Raising a lower bound with T1 and T2 operators, a few at a time: two C–N σ bonds of diaminocarbene with its N1–C and C–N3 bonds stretched to 2.15 Å

Diaminocarbene (CH₄N₂, SMILES N[C]N, with its heavy atoms numbered from the left), with its N1–C and C–N3 bonds stretched from 1.33 to 2.15 Å. We keep 4 electrons in 4 delocalized RHF/cc-pVDZ orbitals, named by their main parts, and freeze the other 20. Filled in the mean field: 1 = σ(N1–C) + σ(C–N3), 2 = σ(N1–C) − σ(C–N3). Empty: 3 = σ*(N1–C) − σ*(C–N3), 4 = σ*(N1–C) + σ*(C–N3).

Let a_p and b_p remove an up and a down electron from orbital p, and E_pq = a_p†a_q + b_p†b_q. Then H = Σ h_pq E_pq + ½ Σ (pq|rs) (E_pq E_rs − δ_qr E_ps) is defined by these rounded integrals, with h_pq = h_qp and (pq|rs) = (qp|rs) = (rs|pq). Any others are set to zero. That can drop small repulsion integrals, apart from their mean field, which we add to h. With that and the rounding, this H is only a model of the active space. Energies are in millihartree.
h11 = −1594, h22 = −1567, h33 = −1349, h44 = −1288, h13 = 71, h24 = 50
(11|11) = 411, (11|22) = 399, (11|33) = 419, (11|44) = 395, (22|22) = 405, (22|33) = 396, (22|44) = 402, (33|33) = 469, (33|44) = 438, (44|44) = 482
(12|12) = 144, (13|13) = 118, (14|14) = 57, (23|23) = 74, (24|24) = 108, (34|34) = 74
(11|13) = −13, (11|24) = 5, (22|13) = 13, (22|24) = 8, (33|13) = −63, (33|24) = −35, (44|13) = −53, (44|24) = −70
(12|14) = 68, (12|23) = 84, (12|34) = 94, (13|24) = 97, (14|23) = 64, (14|34) = 43, (23|34) = 54

E₀ is the lowest energy of this finite-basis H for N↑ = 2 up and N↓ = 2 down electrons. Write u_p = a_p†a_p and d_p = b_p†b_p for the occupations. ⟨H⟩ is linear in the moments, the expectation values of normal-ordered products, which make up the reduced density matrices (RDMs). As H is real, we can take the state to be real, so that a product and its adjoint have the same moment. We also average every state over exchanging up and down, so that ⟨d1⟩ = ⟨u1⟩ and so on. Minimizing ⟨H⟩ over all values of the moments that meet a chosen set of necessary conditions is a semidefinite program, and gives a lower bound (the variational 2-RDM method, or bootstrap).

The N-representability conditions that we impose are:
- Sum rules: ⟨(N↑ − 2)X⟩ = ⟨(N↓ − 2)X⟩ = 0, where X is 1, a_p†a_q or b_p†b_q.
- The square O†O has ⟨O†O⟩ ≥ 0 for every real combination O of the operators in a chosen basis, so that their moment matrix ⟨A†B⟩ is positive semidefinite. It has a block for each way of changing N↑ and N↓, up to exchanging them: a†a (with b†b and 1), a†b, aa, ba, a†a†, a†b†, a and a†. Complete blocks give the P (pair), Q (hole pair) and G (particle–hole) conditions.

For a cubic operator O, the three-body terms cancel in the anticommutator {O†, O} = O†O + OO†, which we take as its square. So ⟨{O†, O}⟩ ≥ 0 is one more condition on the same moments (Erdahl). Cubic operators in the basis get blocks of their own, with entries ⟨{A†, B}⟩. The blocks are a†aa (with b†ba) and b†aa, which if complete give the T2 condition, and aaa and baa, which give T1. As in the T2′ condition, block a†aa can also take linear operators L′ and L″, through ⟨(O + L′)†(O + L′) + (O + L″)(O + L″)†⟩ ≥ 0.

This H is small enough to diagonalize, so we do that first. To make a trial state, we take the main kets of the exact lowest state, and optimize and round their amplitudes. This trial state, which we don't normalize, gives an upper bound. In its kets, pq creates the singlet pair a_p†b_q† + a_q†b_p†, and pp creates a_p†b_p†.
ψ = 500|11 22⟩ − 82|22 33⟩ − 69|11 44⟩ + 55|12 34⟩ − 53|11 33⟩ − 35|22 44⟩ + 26|33 44⟩ − 17|11 24⟩ − 16|13 22⟩ − 5|13 24⟩ − 3|13 44⟩
Its energy is U ≈ −4281.924, and its correlation energy, counted from its first ket, is 84. The orbitals hold 1.89, 1.89, 0.12 and 0.10 electrons. By the gap we mean U minus the lower bound, and by a gain or loss a rise or fall of the lower bound. We also use E₀ to judge our progress and decide when to stop.

We start with every linear and quadratic operator in the basis. The bound is then −4283.855.

At each step we look for single operators or small groups that would rule out the current minimizer, and shortlist them, mainly by cheap estimates that use ψ. We try each candidate by solving again, and keep the one that raises the bound most per operator. Those that we show or work through are picked afterwards: the winner, and a sample that favours large gains and violations. Choices are made before rounding, and ties or very near ties are broken arbitrarily. Gains, losses and computed bounds follow from the rounded gaps, so a very small gain or loss shows as zero. Moments, matrix entries, weights and other diagnostics are each rounded from unrounded values, so they can disagree in the last digits, or show as zero when small. Numbers are computed in floating point unless they are called proved. Proved bounds are rounded outwards, and the windows between them come from the printed numbers, as do percentages. By the minimizer we mean the optimal moments, taken near their analytic centre if they aren't unique.

The dual solution is a certificate: it writes ⟨H⟩ as the bound plus nonnegative terms, such as weighted squares. A term's slack is its value in ψ, so the slacks add up to the gap and show where the bound, or ψ, falls short. In a tight certificate, an operator's square can therefore have a large weight only if the operator nearly annihilates ψ. A certificate's split into squares isn't unique, so squares that we quote in different places can come from different splits. If a square averages to −v at the minimizer, forcing it up to zero should raise the bound by about kv²/2, where k is its stiffness. A new operator often gains more than that, since it allows other squares too. One extra solve gives the stiffness of every square: 1/k = gᵀ(∇²Φ)⁻¹g, where g is the gradient of that average with respect to the independent moments, and Φ = −μ Σ log det is the interior-point solver's barrier, summed over the blocks and scalar inequalities, at the central path's point with μ = gap/200.

Step 1. The gap is 1.931. We try 22 candidates, and show 9.
Terms with most slack, taking at most one from each block: the square of a1†a3 + b1†b3 + 0.96 a2†a4 + 0.96 b2†b4 + … with weight 122 has 0.68; the square of b4a4 − 0.71 b3a3 + 0.09 b2a2 + 0.07 b3a1 + … with weight 54 has 0.24.
(a) The minimizer has ⟨a3†b3†b4a4⟩ = 0.028 (0.023 in ψ; coefficient 148 in ⟨H⟩, counting every term with this moment) and ⟨a1†b3†b4a2⟩ = −0.015 (−0.019 in ψ; coefficient 376 in ⟨H⟩). For A = b3†a4a2, B = b4†a3a2 and C = b4†a4a1,
⟨{A†, A}⟩ = ⟨u3⟩ + ⟨u2u4⟩ − ⟨u2d3⟩ − ⟨u3d4⟩ = 0.011
⟨{A†, B}⟩ = −⟨a3†b3†b4a4⟩ = −0.0280, ⟨{B†, B}⟩ = ⟨u4⟩ + ⟨u2u3⟩ − ⟨u2d4⟩ − ⟨u3d4⟩ = 0.050
⟨{A†, C}⟩ = −⟨a1†b3†b4a2⟩ = 0.015, ⟨{B†, C}⟩ = ⟨a1†a4†a3a2⟩ = −0.035, ⟨{C†, C}⟩ = ⟨u4⟩ + ⟨u1u4⟩ − ⟨u1d4⟩ − ⟨u4d4⟩ = 0.021
So O = A + 0.9B + 0.6C has ⟨{O†, O}⟩ = −0.011, against 0.0027 in ψ.
Adding b3†a4a2, b4†a4a1 and b4†a3a2 would give the enlarged matrix the lowest eigenvalue −0.0051, whose eigenvector's square has stiffness 36000, which suggests a gain of 0.47. They gain 0.472, though none of them helps alone.
(b) The minimizer has ⟨a3†b3†b4a4⟩ = 0.028 (0.023 in ψ; coefficient 148 in ⟨H⟩) and ⟨u1d3⟩ = 0.017 (0.024 in ψ). For A = b3a3a1, B = b4a4a1 and C = b4a3a2,
⟨{A†, A}⟩ = 1 − ⟨u1⟩ − 2⟨u3⟩ + ⟨u1u3⟩ + ⟨u1d3⟩ + ⟨u3d3⟩ = 0.011
⟨{A†, B}⟩ = ⟨a3†b3†b4a4⟩ = 0.0280, ⟨{B†, B}⟩ = 1 − ⟨u1⟩ − 2⟨u4⟩ + ⟨u1u4⟩ + ⟨u1d4⟩ + ⟨u4d4⟩ = 0.050
⟨{A†, C}⟩ = ⟨a1†b3†b4a2⟩ = −0.015, ⟨{B†, C}⟩ = ⟨a1†a4†a3a2⟩ = −0.035, ⟨{C†, C}⟩ = 1 − ⟨u2⟩ − ⟨u3⟩ − ⟨u4⟩ + ⟨u2u3⟩ + ⟨u2d4⟩ + ⟨u3d4⟩ = 0.021
So O = A − 0.9B − 0.6C has ⟨{O†, O}⟩ = −0.011, against 0.0027 in ψ.
Adding b3a3a1, b4a4a1 and b4a3a2 would give eigenvalue −0.0051 and stiffness 36000, so we expect 0.47. They gain 0.472, though none of them helps alone.
(c) The minimizer has ⟨u1u3⟩ = 0.016 (0.021 in ψ) and ⟨a3†b3†b4a4⟩ = 0.028 (0.023 in ψ; coefficient 148 in ⟨H⟩). For A = b4†a3a1 and B = b3†a4a1,
⟨{A†, A}⟩ = ⟨u4⟩ + ⟨u1u3⟩ − ⟨u1d4⟩ − ⟨u3d4⟩ = 0.0100
⟨{A†, B}⟩ = −⟨a3†b3†b4a4⟩ = −0.0280, ⟨{B†, B}⟩ = ⟨u3⟩ + ⟨u1u4⟩ − ⟨u1d3⟩ − ⟨u3d4⟩ = 0.050
So O = A + 0.5B has ⟨{O†, O}⟩ = −0.0055, against 0.0016 in ψ.
Adding b3†a4a1 and b4†a3a1 would give eigenvalue −0.0044 and stiffness 17000, so we expect 0.16. They gain 0.237, though neither helps alone.
Gains from other candidates: b1†a4a1 and b1†a3a2 → 0.231; b1†a4a3, b3†a4a1 and b4†a3a1 → 0.404; b3†a4a1 and b3†a3a2 → 0.180; b1a2a1, b3a3a2 and b4a4a2 → 0.404; b3a3a1 and b4a4a1 → 0.217; b3a3a2 and b4a4a2 → 0.237.
We keep b3†a4a2, b4†a4a1 and b4†a3a2.

Step 2. The gap is 1.459. We try 23 candidates, and show 7.
(a) The minimizer has ⟨u2d3⟩ = 0.0391 (0.0357 in ψ) and ⟨u3a2†a4⟩ = 0.0033 (0.0009 in ψ; coefficient −356 in ⟨H⟩). For A = b3†a4a2, B = b4†a4a3 and C = b4†a3a2,
⟨{A†, A}⟩ = ⟨u3⟩ + ⟨u2u4⟩ − ⟨u2d3⟩ − ⟨u3d4⟩ = 0.0131
⟨{A†, B}⟩ = −⟨a2†b4†b3a3⟩ = −0.0033, ⟨{B†, B}⟩ = ⟨u4⟩ + ⟨u3u4⟩ − ⟨u3d4⟩ − ⟨u4d4⟩ = 0.0011
⟨{A†, C}⟩ = −⟨a3†b3†b4a4⟩ = −0.0248, ⟨{B†, C}⟩ = −⟨u3a2†a4⟩ + ⟨d4a2†a4⟩ = 0.0023, ⟨{C†, C}⟩ = ⟨u4⟩ + ⟨u2u3⟩ − ⟨u2d4⟩ − ⟨u3d4⟩ = 0.047
So O = A + 0.9B + 0.5C has ⟨{O†, O}⟩ = −0.0029, against 0.00034 in ψ.
Adding b4†a4a3 would give eigenvalue −0.0015 and stiffness 65000, so we expect 0.073. It gains 0.107.
(b) The minimizer has ⟨u3⟩ = 0.0640 (0.0610 in ψ) and ⟨a1†b1†b2a2⟩ = 0.0258 (0.0241 in ψ; coefficient 288 in ⟨H⟩). For A = b1a3a1, B = b2a3a2 and C = b2a4a3,
⟨{A†, A}⟩ = 1 − 2⟨u1⟩ − ⟨u3⟩ + ⟨u1u3⟩ + ⟨u1d1⟩ + ⟨u1d3⟩ = 0.0129
⟨{A†, B}⟩ = ⟨a1†b1†b2a2⟩ = 0.0258, ⟨{B†, B}⟩ = 1 − 2⟨u2⟩ − ⟨u3⟩ + ⟨u2u3⟩ + ⟨u2d2⟩ + ⟨u2d3⟩ = 0.0472
⟨{A†, C}⟩ = −⟨a1†b1†b4a2⟩ = 0.0022, ⟨{B†, C}⟩ = ⟨a2†a4⟩ − ⟨d2a2†a4⟩ − ⟨u3a2†a4⟩ = 0.0025, ⟨{C†, C}⟩ = 1 − ⟨u2⟩ − ⟨u3⟩ − ⟨u4⟩ + ⟨u2d3⟩ + ⟨u2d4⟩ + ⟨u3u4⟩ = 0.0008
So O = A − 0.5B − 0.5C has ⟨{O†, O}⟩ = −0.0019, against 0.00091 in ψ.
Adding b1a3a1, b2a3a2 and b2a4a3 would give eigenvalue −0.0012 and stiffness 30000, so we expect 0.022. They gain 0.030, though none of them helps alone.
Gains from other candidates: b1†a2a1, b1†a3a2 and b3†a2a1 → 0.031; b1†a3a1 → 0.012; b2†a3a2 → 0.014; b2†a4a3 → 0.104; b3†a3a1 → 0.022.
We keep b4†a4a3.

Step 3. The gap is 1.352. We try 22 candidates, and show 9.
Terms with most slack: the square of a1†a3 + b1†b3 + 0.93 a2†a4 + 0.93 b2†b4 + … with weight 128 has 0.71.
The minimizer has ⟨u3⟩ = 0.0635 (0.0610 in ψ) and ⟨a1†b1†b2a2⟩ = 0.0264 (0.0241 in ψ; coefficient 288 in ⟨H⟩). For A = b1a3a1 and B = b2a3a2,
⟨{A†, A}⟩ = 1 − 2⟨u1⟩ − ⟨u3⟩ + ⟨u1u3⟩ + ⟨u1d1⟩ + ⟨u1d3⟩ = 0.0135
⟨{A†, B}⟩ = ⟨a1†b1†b2a2⟩ = 0.0264, ⟨{B†, B}⟩ = 1 − 2⟨u2⟩ − ⟨u3⟩ + ⟨u2u3⟩ + ⟨u2d2⟩ + ⟨u2d3⟩ = 0.0475
So O = A − 0.5B has ⟨{O†, O}⟩ = −0.0010, against 0.00075 in ψ.
Adding b1a3a1 and b2a3a2 would give eigenvalue −0.00091 and stiffness 28000, so we expect 0.012. They gain 0.019, though neither helps alone.
Other candidates:
add | lowest eigenvector of the enlarged matrix | eigenvalue −v | eigenvector's square in ψ | k | kv²/2 | gain
b1†a3a1 | 0.8 b4†a4a1 + 0.6 b4†a3a2 + 0.1 b4†a4a3 + 0.09 b1†a3a1 + … | −0.00015 | 0.00015 | 620000 | 0.007 | 0.017
b1†a4a2 | 0.6 b4†a3a2 + 0.5 b4†a4a1 + 0.5 b3†a4a2 − 0.1 b1†a4a2 + … | −0.00023 | 0.00034 | 550000 | 0.015 | 0.026
b1†a4a2, b2†a4a1 | 0.7 b1†a4a2 + 0.4 b2†a4a1 − 0.3 b3†a4a2 − 0.3 b4†a3a2 + … | −0.0019 | 0.00012 | 39000 | 0.070 | 0.158
b2†a2a1 | 0.6 b2†a2a1 − 0.6 b4†a3a2 − 0.5 b4†a4a1 − 0.2 b3†a4a2 + … | −0.00087 | 0.00062 | 61000 | 0.023 | 0.051
b2†a2a1, b4†a2a1 | 0.7 b2†a2a1 − 0.5 b4†a4a1 − 0.4 b4†a3a2 + 0.07 b3†a4a2 + … | −0.0015 | 0.00004 | 46000 | 0.052 | 0.070
b2†a4a3 | 0.8 b3†a4a2 + 0.4 b4†a3a2 − 0.3 b4†a4a3 − 0.06 b2†a4a3 + … | −0.00088 | 0.00015 | 92000 | 0.036 | 0.059
b3†a3a1 | 0.8 b3†a3a1 − 0.5 b4†a4a3 − 0.4 b4†a3a2 + 0.04 b4†a4a1 + … | −0.00046 | 0.00022 | 77000 | 0.008 | 0.016
b1a3a1, b2a3a2, b4a4a3 | 0.9 b1a3a1 − 0.5 b2a3a2 + 0.02 b4a4a3 | −0.0011 | 0.00035 | 27000 | 0.016 | 0.031
We keep b1†a4a2 and b2†a4a1.

Step 4. The gap is 1.194. We try 24 candidates, and show 10.
The minimizer has ⟨u4a1†a3⟩ = 0.0027 (0.0008 in ψ; coefficient −384 in ⟨H⟩) and ⟨u4d4⟩ = 0.0254 (0.0238 in ψ). For A = b4†a4a3, B = b4†a4a1, C = b4†a3a2 and D = b2†a4a3,
⟨{A†, A}⟩ = ⟨u4⟩ + ⟨u3u4⟩ − ⟨u3d4⟩ − ⟨u4d4⟩ = 0.00129
⟨{A†, B}⟩ = ⟨u4a1†a3⟩ − ⟨d4a1†a3⟩ = −0.00260, ⟨{B†, B}⟩ = ⟨u4⟩ + ⟨u1u4⟩ − ⟨u1d4⟩ − ⟨u4d4⟩ = 0.02701
⟨{A†, C}⟩ = −⟨u3a2†a4⟩ + ⟨d4a2†a4⟩ = 0.00373, ⟨{B†, C}⟩ = ⟨a1†a4†a3a2⟩ = −0.03555, ⟨{C†, C}⟩ = ⟨u4⟩ + ⟨u2u3⟩ − ⟨u2d4⟩ − ⟨u3d4⟩ = 0.0469
⟨{A†, D}⟩ = ⟨a2†a4⟩ − ⟨d3a2†a4⟩ − ⟨d4a2†a4⟩ = −0.0324, ⟨{B†, D}⟩ = −⟨a1†b2†b4a3⟩ = 0.1112, ⟨{C†, D}⟩ = ⟨a2†b2†b4a4⟩ = −0.1376, ⟨{D†, D}⟩ = ⟨u2⟩ − ⟨u2d3⟩ − ⟨u2d4⟩ + ⟨u3u4⟩ = 0.89
So O = A − 0.9B − 0.6C + 0.06D has ⟨{O†, O}⟩ = −0.00092, against 0.00010 in ψ.
Adding b2†a4a3 would give eigenvalue −0.00071 and stiffness 87000, so we expect 0.022. It gains 0.022.
Other candidates:
add | eigenvector | −v | in ψ | k | kv²/2 | gain
b1†a3a1 | 0.7 b1†a3a1 − 0.5 b2†a4a1 + 0.3 b4†a4a1 − 0.3 b4†a4a3 + … | −0.00083 | 0.00012 | 65000 | 0.022 | 0.039
b1†a4a1, b1†a4a3, b2†a4a2 | 0.7 b2†a4a2 + 0.7 b1†a4a1 − 0.023 b1†a4a3 | −0.00043 | 0.000027 | 220000 | 0.020 | 0.024
b2†a2a1 | 0.6 b4†a4a1 − 0.5 b2†a2a1 + 0.5 b4†a3a2 + 0.3 b1†a4a2 + … | −0.00035 | 0.00022 | 98000 | 0.006 | 0.024
b2†a3a2 | 0.6 b4†a4a3 + 0.5 b2†a4a1 + 0.5 b2†a3a2 + 0.3 b3†a4a2 + … | −0.00066 | 0.000023 | 120000 | 0.026 | 0.048
b3†a3a1 | 0.7 b3†a3a1 + 0.5 b3†a4a2 − 0.3 b1†a4a2 + 0.2 b4†a4a3 + … | −0.00052 | 0.00015 | 110000 | 0.015 | 0.032
b4†a2a1 | 0.7 b4†a4a3 + 0.4 b1†a4a2 − 0.4 b4†a4a1 − 0.022 b4†a2a1 + … | −0.00019 | 0.000048 | 630000 | 0.011 | 0.022
b1a2a1, b4a3a1, b4a4a2 | 0.7 b4a3a1 + 0.7 b4a4a2 + 0.03 b1a2a1 | −0.00051 | 0.000030 | 330000 | 0.043 | 0.045
b2a2a1, b2a3a2, b1a4a2 | 0.8 b1a4a2 + 0.6 b2a3a2 − 0.019 b2a2a1 | −0.00064 | 0.00019 | 53000 | 0.011 | 0.017
b2a3a2, b1a4a2 | 0.8 b1a4a2 + 0.6 b2a3a2 | −0.00034 | 0.00048 | 50000 | 0.003 | 0.005
We keep b2†a3a2.

Step 5. The gap is 1.146. We try 22 candidates, and show 6.
add | eigenvector | −v | in ψ | k | kv²/2 | gain
b1†a3a1 | 0.8 b1†a3a1 + 0.4 b4†a4a3 + 0.3 b3†a4a2 + 0.3 b2†a3a2 + … | −0.00053 | 0.00026 | 54000 | 0.008 | 0.023
b1†a3a1, b2†a4a3 | 0.7 b1†a3a1 + 0.6 b4†a4a3 + 0.2 b2†a3a2 − 0.2 b2†a4a1 + … | −0.0012 | 0.00016 | 74000 | 0.053 | 0.130
b1†a3a1, b2†a4a3, b3†a3a1 | 0.6 b1†a3a1 + 0.6 b4†a4a3 + 0.4 b3†a3a1 − 0.2 b2†a4a1 + … | −0.0014 | 0.00015 | 30000 | 0.029 | 0.175
b3†a3a1 | 0.7 b3†a3a1 + 0.5 b3†a4a2 + 0.3 b4†a4a3 − 0.3 b4†a3a2 + … | −0.00053 | 0.00014 | 72000 | 0.010 | 0.041
b1a2a1, b4a3a1, b4a4a2 | 0.7 b4a3a1 + 0.7 b4a4a2 + 0.03 b1a2a1 | −0.00042 | 0.000034 | 370000 | 0.033 | 0.035
b2a3a2, b1a4a2 | 0.8 b1a4a2 + 0.6 b2a3a2 | −0.00014 | 0.00050 | 42000 | <0.001 | 0.000
We keep b1†a3a1 and b2†a4a3. To see why b4†a4a1 and b2†a4a3 go together, note that (b4†a4a1)†|12 34⟩ = (b2†a4a3)†|11 22⟩ and (b4†a4a1)†|13 24⟩ = −(b2†a4a3)†|11 22⟩. In ψ, |12 34⟩, |13 24⟩ and |11 22⟩ have amplitudes 55, −5 and 500, so they cancel in the adjoint of b4†a4a1 − 0.12 b2†a4a3. Its square averages to 0.013 in ψ, against 0.027 for b4†a4a1 alone. The new certificate has b2†a4a3 in the square of b4†a4a3 + 0.89 b1†a3a1 − 0.44 b2†a4a1 − 0.31 b4†a4a1 + 0.1 b2†a4a3 + …, with weight 74.

Step 6. The gap is 1.016. We try 22 candidates, and show 8.
Slack in each block or other part of the certificate, leaving out any that rounds to zero: a†a 0.82, a†b 0.02, ba 0.10, a†b† 0.03, b†aa 0.05.
add | eigenvector | −v | in ψ | k | kv²/2 | gain
b1†a4a3, b3†a4a3 | b3†a4a3 + 0.03 b1†a4a3 | −0.00064 | 0.00026 | 240000 | 0.049 | 0.039
b2†a2a1 | 0.8 b2†a2a1 + 0.4 b2†a4a1 − 0.3 b1†a3a1 + 0.3 b2†a3a2 + … | −0.00044 | 0.000072 | 170000 | 0.016 | 0.027
b3†a3a1 | 0.7 b3†a3a1 − 0.4 b2†a4a1 + 0.4 b1†a3a1 − 0.3 b4†a3a2 + … | −0.00046 | 0.000083 | 210000 | 0.022 | 0.045
b4†a2a1 | 0.8 b1†a4a2 + 0.4 b1†a3a1 − 0.3 b2†a3a2 − 0.04 b4†a2a1 + … | −0.00041 | 0.000028 | 470000 | 0.040 | 0.075
b1a2a1, b3a2a1 | b3a2a1 + 0.03 b1a2a1 | −0.00064 | 0.00026 | 240000 | 0.049 | 0.039
b1a2a1, b3a2a1, b3a4a1 | b3a2a1 + 0.2 b3a4a1 + 0.06 b1a2a1 | −0.0011 | 0.00031 | 180000 | 0.11 | 0.097
b3a4a2, b2a4a3, b4a4a3 | b2a4a3 + 0.1 b3a4a2 − 0.03 b4a4a3 | −0.00060 | 0.000046 | 120000 | 0.022 | 0.030
b2a4a3, b4a4a3 | b2a4a3 − 0.03 b4a4a3 | −0.00019 | 0.00020 | 130000 | 0.002 | 0.002
We keep b4†a2a1. The new certificate has b4†a2a1 in the square of b1†a4a2 + 0.72 b1†a3a1 − 0.39 b2†a3a2 − 0.04 b4†a2a1 + …, with weight 206.

Step 7. The gap is 0.941. We try 22 candidates, and show 6.
Terms with most slack: the square of a1†a3 + b1†b3 + 0.71 a2†a4 + 0.71 b2†b4 + … with weight 143 has 0.64.
add | eigenvector | −v | in ψ | k | kv²/2 | gain
b3†b2a1, b3†b2a3, b3†b4a3, b3†b1a4, b4†b1a3 | 0.8 b3†b2a3 − 0.4 b4†b1a3 + 0.3 b3†b1a4 + 0.04 b3†b4a3 + … | −0.000074 | 0.00074 | 140000 | <0.001 | 0.000
b1†a4a1, b1†a4a3, b2†a4a2, b3†a3a2, b3†a4a3 | 0.8 b3†a4a3 − 0.4 b2†a4a2 − 0.3 b1†a4a1 + 0.2 b3†a3a2 + … | −0.0017 | 0.00020 | 150000 | 0.22 | 0.247
b3†a3a1 | 0.7 b3†a3a1 − 0.4 b2†a4a1 − 0.4 b4†a3a2 + 0.3 b1†a3a1 + … | −0.00043 | 0.000031 | 140000 | 0.013 | 0.030
b1a2a1, b3a2a1, b2a3a1, b3a4a1 | b3a2a1 + 0.2 b3a4a1 + 0.1 b2a3a1 + 0.05 b1a2a1 | −0.0014 | 0.00020 | 150000 | 0.15 | 0.162
b1a2a1, b3a2a1, b2a3a1, b3a4a1, b1a3a2 | 0.8 b3a2a1 + 0.4 b2a3a1 − 0.3 b1a3a2 + 0.2 b3a4a1 + … | −0.0017 | 0.00020 | 150000 | 0.22 | 0.247
b3a4a2, b2a4a3, b4a4a3 | b2a4a3 + 0.1 b3a4a2 − 0.03 b4a4a3 | −0.00023 | 0.000060 | 110000 | 0.003 | 0.003
We keep b1†a4a1, b1†a4a3, b2†a4a2, b3†a3a2 and b3†a4a3.

Step 8. The gap is 0.694. We try 19 candidates, and show 8.
Slack by part: a†a 0.36, a†b 0.02, ba 0.06, a†b† 0.17, b†aa 0.08.
add | eigenvector | −v | in ψ | k | kv²/2 | gain
b1†a3a2 | 0.7 b3†a4a3 − 0.5 b1†a4a1 − 0.3 b2†a4a2 − 0.2 b1†a3a2 + … | −0.000036 | 0.00019 | 920000 | 0.001 | 0.004
b2†a2a1 | 0.7 b2†a4a1 + 0.5 b2†a2a1 + 0.4 b1†a4a2 − 0.3 b1†a3a1 + … | −0.00014 | 0.000023 | 260000 | 0.003 | 0.008
b3†a2a1, b4†a3a1 | 0.6 b3†a3a2 − 0.5 b4†a3a1 − 0.4 b2†a4a2 + 0.3 b3†a4a3 + … | −0.00043 | 0.000079 | 200000 | 0.018 | 0.036
b3†a3a1 | 0.6 b2†a4a1 − 0.5 b3†a3a1 − 0.3 b1†a3a1 + 0.3 b4†a3a2 + … | −0.00042 | 0.000044 | 420000 | 0.037 | 0.072
b3†a4a1 | 0.6 b3†a3a2 + 0.5 b3†a4a1 − 0.4 b2†a4a2 − 0.4 b1†a4a1 + … | −0.00036 | 0.000058 | 130000 | 0.008 | 0.021
b4†a3a1 | 0.6 b2†a4a2 + 0.5 b1†a4a1 − 0.4 b3†a3a2 + 0.3 b4†a3a1 + … | −0.00016 | 0.00021 | 270000 | 0.003 | 0.010
b4†a4a2 | 0.9 b3†a4a3 − 0.4 b4†a4a2 − 0.2 b3†a3a2 + 0.2 b1†a4a1 + … | −0.00022 | 0.00012 | 190000 | 0.005 | 0.015
b1a2a1, b3a4a1, b3a3a2 | 0.7 b3a4a1 + 0.7 b3a3a2 − 0.023 b1a2a1 | −0.000043 | 0.000028 | 1500000 | 0.001 | 0.002
We keep b3†a3a1. The new certificate has b3†a3a1 in the square of b1†a3a1 − 0.96 b2†a4a1 − 0.92 b4†a4a1 + 0.75 b3†a3a1 + …, with weight 88, and its cross terms with b3†a3a1 supply 122 of the coefficient 148 of ⟨a3†b4†b3a4⟩ in ⟨H⟩.

Step 9. The gap is 0.622. We try 19 candidates, and show 10.
Terms with most slack: the square of a1†a3 + b1†b3 + 0.92 a2†a4 + 0.92 b2†b4 + … with weight 66 has 0.31; the square of a2†b2† − 0.68 a1†b1† + 0.2 a2†b4† + 0.2 a4†b2† + … with weight 40 has 0.12.
add | eigenvector | −v | in ψ | k | kv²/2 | gain
b1†a2a1 | 0.9 b3†a4a3 − 0.2 b2†a4a2 − 0.2 b1†a2a1 + 0.2 b3†a3a2 + … | −0.000020 | 0.00010 | 5000000 | 0.001 | 0.004
b1†a2a1, b1†a3a2, b3†a2a1, b4†a3a1, b4†a4a2 | 0.8 b1†a2a1 + 0.4 b3†a3a2 + 0.3 b4†a4a2 − 0.3 b1†a3a2 + … | −0.00046 | 0.00011 | 140000 | 0.015 | 0.101
b1†a2a1, b1†a3a2, b3†a2a1, b4†a4a2 | 0.8 b1†a2a1 + 0.4 b4†a4a2 − 0.3 b1†a3a2 + 0.3 b3†a3a2 + … | −0.00042 | 0.000088 | 130000 | 0.011 | 0.068
b1†a2a1, b3†a2a1 | b1†a2a1 − 0.1 b2†a4a2 − 0.08 b3†a3a2 − 0.07 b3†a4a3 + … | −0.00026 | 0.000043 | 440000 | 0.015 | 0.028
b1†a2a1, b3†a2a1, b4†a3a1 | 0.8 b1†a2a1 − 0.4 b4†a3a1 + 0.3 b3†a3a2 − 0.2 b3†a4a3 + … | −0.00036 | 0.000082 | 330000 | 0.021 | 0.038
b1†a3a2, b3†a2a1 | 0.7 b1†a4a1 + 0.5 b1†a3a2 − 0.5 b3†a4a3 + 0.1 b2†a4a2 + … | −0.00020 | 0.000064 | 460000 | 0.009 | 0.033
b3†a4a1 | 0.7 b3†a3a2 + 0.7 b3†a4a1 − 0.1 b2†a4a2 − 0.1 b3†a4a3 + … | −0.000090 | 0.000024 | 2200000 | 0.009 | 0.019
b4†a4a2 | 0.9 b3†a4a3 − 0.3 b2†a4a2 − 0.3 b4†a4a2 − 0.2 b1†a4a1 + … | −0.000047 | 0.00012 | 2000000 | 0.002 | 0.008
b1a4a1, b4a4a2, b1a4a3, b3a4a3 | b1a4a3 − 0.1 b1a4a1 + 0.1 b4a4a2 − 0.05 b3a4a3 | −0.00033 | 0.000072 | 400000 | 0.022 | 0.027
b1a4a1, b1a4a3, b3a4a3 | b1a4a3 − 0.1 b1a4a1 − 0.06 b3a4a3 | −0.00017 | 0.00023 | 340000 | 0.005 | 0.009
We keep b1†a2a1, b1†a3a2, b3†a2a1, b4†a3a1 and b4†a4a2. Note that b1†a3a2|22 33⟩ = b3†a2a1|11 22⟩. These kets have amplitudes −82 and 500 in ψ, so they cancel in b1†a3a2 + 0.16 b3†a2a1. Its square averages to 0.016 in ψ, against 0.042 for b1†a3a2 alone. The new certificate has b3†a2a1 in the square of b1†a2a1 − 0.44 b3†a4a3 − 0.42 b4†a3a1 − 0.32 b1†a3a2 − 0.08 b3†a2a1 + …, with weight 304, and its cross terms with b3†a2a1 supply 46 of the coefficient 52 of ⟨d2a1†a3⟩ in ⟨H⟩.

Step 10. The gap is 0.521. We try 5 candidates, and show 3.
The minimizer has ⟨u3u4⟩ = 0.0009 (0.0025 in ψ) and ⟨u1d4⟩ = 0.0306 (0.0289 in ψ). For A = b3†a4a3, B = b4†a3a1, C = b3†a4a1 and D = b3†a2a1,
⟨{A†, A}⟩ = ⟨u3⟩ + ⟨u3u4⟩ − ⟨u3d3⟩ − ⟨u3d4⟩ = 0.001359
⟨{A†, B}⟩ = ⟨a1†b3†b4a4⟩ = 0.000720, ⟨{B†, B}⟩ = ⟨u4⟩ + ⟨u1u3⟩ − ⟨u1d4⟩ − ⟨u3d4⟩ = 0.015353
⟨{A†, C}⟩ = ⟨u4a1†a3⟩ − ⟨d3a1†a3⟩ = −0.002857, ⟨{B†, C}⟩ = −⟨a3†b3†b4a4⟩ = −0.024489, ⟨{C†, C}⟩ = ⟨u3⟩ + ⟨u1u4⟩ − ⟨u1d3⟩ − ⟨u3d4⟩ = 0.04351
⟨{A†, D}⟩ = ⟨a1†a2†a4a3⟩ = −0.00958, ⟨{B†, D}⟩ = −⟨a2†b4†b3a3⟩ = −0.0029, ⟨{C†, D}⟩ = ⟨u1a2†a4⟩ − ⟨d3a2†a4⟩ = −0.0283, ⟨{D†, D}⟩ = ⟨u3⟩ + ⟨u1u2⟩ − ⟨u1d3⟩ − ⟨u2d3⟩ = 0.890
So O = A + 0.94B + 0.61C + 0.03D has ⟨{O†, O}⟩ = −0.000074, against 0.00013 in ψ.
Adding b3†a4a1 would give eigenvalue −0.00010 and stiffness 910000, so we expect 0.005. It gains 0.011.
Gains from other candidates: b2†a2a1 → 0.001; b2†a3a1 → 0.001.
We keep b3†a4a1.

At steps 4, 9 and 10 we also tried adding many operators at once and pruning them, but got no better small group. With 22 operators added, the bound is −4282.434 and the gap is 0.510. We stop here, after trying two more steps and undoing them, because they gain little per operator. The first one's best candidate, b2†a3a1, would gain only 0.003. Adding many operators at once and pruning them gives no better small group.

To judge what completing one block would gain, we can add up kv²/2 over the negative eigenvectors that it would have at the last minimizer:
block | lowest eigenvalue | Σ kv²/2 | gain
a†aa | −0.0023 | 0.58 | 0.426
b†aa | −0.000028 | 0.002 | 0.004
aaa | 0 | 0 | 0.000
baa | −0.000028 | 0.002 | 0.004
Completing every cubic block would leave a gap of 0.078.

A cheaper search takes the candidate with the highest score per operator at each step, without trying the others. Let −v be the lowest eigenvalue that the candidate's block would have at the minimizer, and s the average in ψ of that eigenvector's square. From the same start, each score picks up to 15 operators, and stops sooner if it finds no candidate that fits. These are its picks, and the gap after each:
By the violation v: b3†a4a1 and b4†a3a1 → 1.694; b3†a3a2 → 1.468; b1†a4a3 → 1.311; b3†a4a3 → 1.294; b1†a2a1 → 1.166; b3†a2a1 → 1.141; b4†a4a2 → 0.992; b1†a3a2 → 0.852; b2†a3a1 → 0.797; b2†a4a2 → 0.703; b1†a4a1 → 0.645; b1†a3a1, b2†a4a3 and b4†a4a3 → 0.606.
By the relative violation v/(v + s): b1†a4a2 and b2†a4a1 → 1.774; b2†a3a2 → 1.486; b2†a2a1 → 1.445; b1†a3a1 → 1.377; b4†a2a1 → 1.264; b4†a4a3 → 1.207; b2†a4a3 → 1.113; b4†a3a2 → 1.041; b3†a4a2 → 0.943; b3†a3a1 → 0.835; b4†a4a1 → 0.808; b1†a2a1 and b3†a2a1 → 0.761; b3†a3a2 → 0.717.
By their product v²/(v + s): b3†a4a1 and b4†a3a1 → 1.694; b3†a3a2 → 1.468; b1†a4a3 → 1.311; b1†a2a1 → 1.167; b3†a2a1 → 1.148; b4†a4a2 → 1.012; b1†a4a1 → 0.888; b1†a3a2 → 0.854; b2†a3a1 → 0.823; b3†a4a3 → 0.770; b2†a4a2 → 0.645; b1†a3a1, b2†a4a3 and b4†a4a3 → 0.606.
By the estimate kv²/2, capped at gap × v/(v + s): b3†a4a2, b4†a4a1 and b4†a3a2 → 1.459; b2†a4a3 → 1.355; b4†a4a3 → 1.293; b2†a2a1 → 1.229; b4†a2a1 → 1.180; b3†a3a1 → 1.074; b2†a4a1 → 1.048; b1†a3a1 → 0.967; b1†a4a2 → 0.855; b1†a4a3, b2†a4a2, b3†a4a3 and b4†a4a2 → 0.768.
The search above, which also tried larger groups, left 0.694 after 15 operators.

The sum-of-squares certificate for the conditions that we chose, rounded to rational numbers and verified in exact arithmetic, proves E₀ ≥ −4282.434. These are some of its main squares:
weight | operator | slack
246 | b1†a2a1 − 0.76 b4†a3a1 + 0.41 b3†a3a2 − 0.41 b3†a4a1 + … | 0.04
206 | b4†a4a3 + 0.52 b2†a4a1 + 0.39 b1†a4a2 − 0.38 b3†a4a2 + … | 0.0004
156 | b4†a4a1 + 0.67 b4†a3a2 − 0.65 b1†a3a1 − 0.52 b1†a4a2 + … | 0.0005
114 | b2†a4a2 − 0.62 b1†a3a2 − 0.5 b3†a4a3 + 0.36 b4†a4a2 + … | 0.01
91 | b3†a3a1 + 0.66 b3†a4a2 − 0.6 b2†a3a2 − 0.54 b2†a4a1 + … | 0.002
51 | b3†a4a3 + 0.84 b1†a4a1 − 0.64 b4†a3a1 + 0.61 b1†a3a2 + … | 0.001
Since b3†a4a2 takes an electron from the nearly empty orbital 4, and its adjoint puts an electron into the nearly full σ(N1–C) − σ(C–N3), both nearly annihilate ψ, and its square averages to only 0.014 there.
Since b4†a3a1 takes an electron from the nearly empty orbital 3, and its adjoint takes an electron from the nearly empty orbital 4, both nearly annihilate ψ, and its square averages to only 0.014 there.

With the trial state, we have proved −4282.434 ≤ E₀ ≤ −4281.923, a window of 0.511, or 0.61% of ψ's correlation energy. Our earlier diagonalization gave E₀ ≈ −4281.944, so the lower bound is off by 0.490 and the upper by 0.021.